A two-electron GaN quantum dot in a magnetic field

Two electrons move in a continuous plane with ħω₀ = 0.5 meV of parabolic confinement and a perpendicular field of 0.6 T. GaN is modelled by one band with m* = 0.2, dielectric constant 9.5 and |g*| = 2, taking 1 hartree = 27211.4 meV and μ_B = 0.057884 meV/T as exact. Is the ground state a singlet or a triplet?

Bounds on ε, on energies and on the fields at which levels change order are rounded outwards (lower ones down, upper ones up). Percentages come from the printed bounds.

In meV, ½ħω_c = 0.057884 × 0.6/0.2 = 0.17365200, ħω = √(0.5² + 0.17365200²) = 0.52929672, and the effective hartree is 27211.4 × 0.2/9.5² = 60.302271. So the relative motion is p² + r²/4 + λ/r with λ = √(60.302271/0.52929672) = 10.673755. If λ/r raises its lowest level of angular momentum m by ε, the energy is 0.52929672(2 + m + ε) − 0.17365200m, less 2 × 0.057884 × 0.6 = 0.06946080 for the triplets of odd m. Only m ≥ 0 can win.

In the free state, Bazley gives ε ≥ min(λ/⟨r⟩, 2), and first order ε ≤ λ⟨r⟩/(2m + 1). The tangent 1/r ≥ 3/2a − r²/2a³ leaves an oscillator.
m | ⟨r⟩ | Bazley | a | tangent | first order
0 | √(π/2) | 2.000 | 2.8 | 5.71808 + 1(√0.02754 − 1), so 4.884 | 13.378
1 | (3/2)√(π/2) | 2.000 | 3 | 5.33688 + 2(√0.20935 − 1), so 4.251 | 6.689
2 | (15/8)√(π/2) | 2.000 | 3.2 | 5.0033 + 3(√0.3485 − 1), so 3.774 | 5.017
3 | (35/16)√(π/2) | 2.000 | 3.4 | 4.7090 + 4(√0.4569 − 1), so 3.412 | 4.181

Now let f be that state times n powers of r. Rayleigh–Ritz gives upper bounds, and the inner projection λ/r ≥ λ|g⟩⟨g|r|g⟩⁻¹⟨g|, on the functions g = (free Hamiltonian − energy)f, gives lower ones.
m | at λ = 0 | simple bounds | n = 8
0 | 1.059 | [3.643, 8.140] | [4.03823, 4.03824]
1 | 1.345 | [3.594, 4.886] | [3.86824, 3.86825]
2 | 1.770 | [3.767, 4.426] | [3.96315, 3.96316]
3 | 2.056 | [3.862, 4.270] | [4.00795, 4.00796]
The tangent at a = 3.7 puts m = 4 above 4.068 even with the Zeeman term, and rises by about 0.23 for each further m. So the ground state is the m = 1 triplet, with the m = 2 singlet 0.09490 to 0.09492 meV higher. Of the listed m, the simple bounds would leave m = 0, 1, 2 and 3 open.

The first five m have these energies at other fields, where a higher m may lie lower.
B (T) | ħω | λ | m = 0 | m = 1 | m = 2 | m = 3 | m = 4
0 | √(0.25 + 0²) = 0.5000 | 10.98 | [3.870, 3.871] | [3.937, 3.938] | [4.122, 4.123] | [4.391, 4.392] | [4.716, 4.717]
0.15 | √(0.25 + 0.04341²) = 0.5019 | 10.96 | [3.880, 3.881] | [3.888, 3.889] | [4.048, 4.049] | [4.257, 4.258] | [4.557, 4.558]
0.3 | √(0.25 + 0.08683²) = 0.5075 | 10.90 | [3.913, 3.914] | [3.860, 3.861] | [3.997, 3.998] | [4.149, 4.150] | [4.427, 4.428]
0.9 | √(0.25 + 0.2605²) = 0.5638 | 10.34 | [4.233, 4.234] | [3.948, 3.949] | [4.008, 4.009] | [3.954, 3.955] | [4.171, 4.172]
1.2 | √(0.25 + 0.347304²) = 0.608786 | 9.953 | [4.484, 4.485] | [4.086, 4.087] | [4.116, 4.117] | [3.971, 3.972] | [4.171, 4.172]
1.8 | √(0.25 + 0.520956²) = 0.722077 | 9.139 | [5.098, 5.099] | [4.480, 4.481] | [4.464, 4.465] | [4.154, 4.155] | [4.339, 4.340]

These selected pairs of levels provably change order:
m | n | between (T) | width/upper end | time
0 and 1 | 2 | not resolved | – | –
0 and 1 | 3 | not resolved | – | –
0 and 1 | 4 | 0.145 and 0.174 | 17% | 0.37 s
0 and 1 | 6 | 0.16819 and 0.16820 | 0.0059% | 0.23 s
1 and 3 | 8 | 0.91401 and 0.91402 | 0.0011% | 0.25 s
1 and 2 | 8 | 1.56544 and 1.56545 | 0.00064% | 0.25 s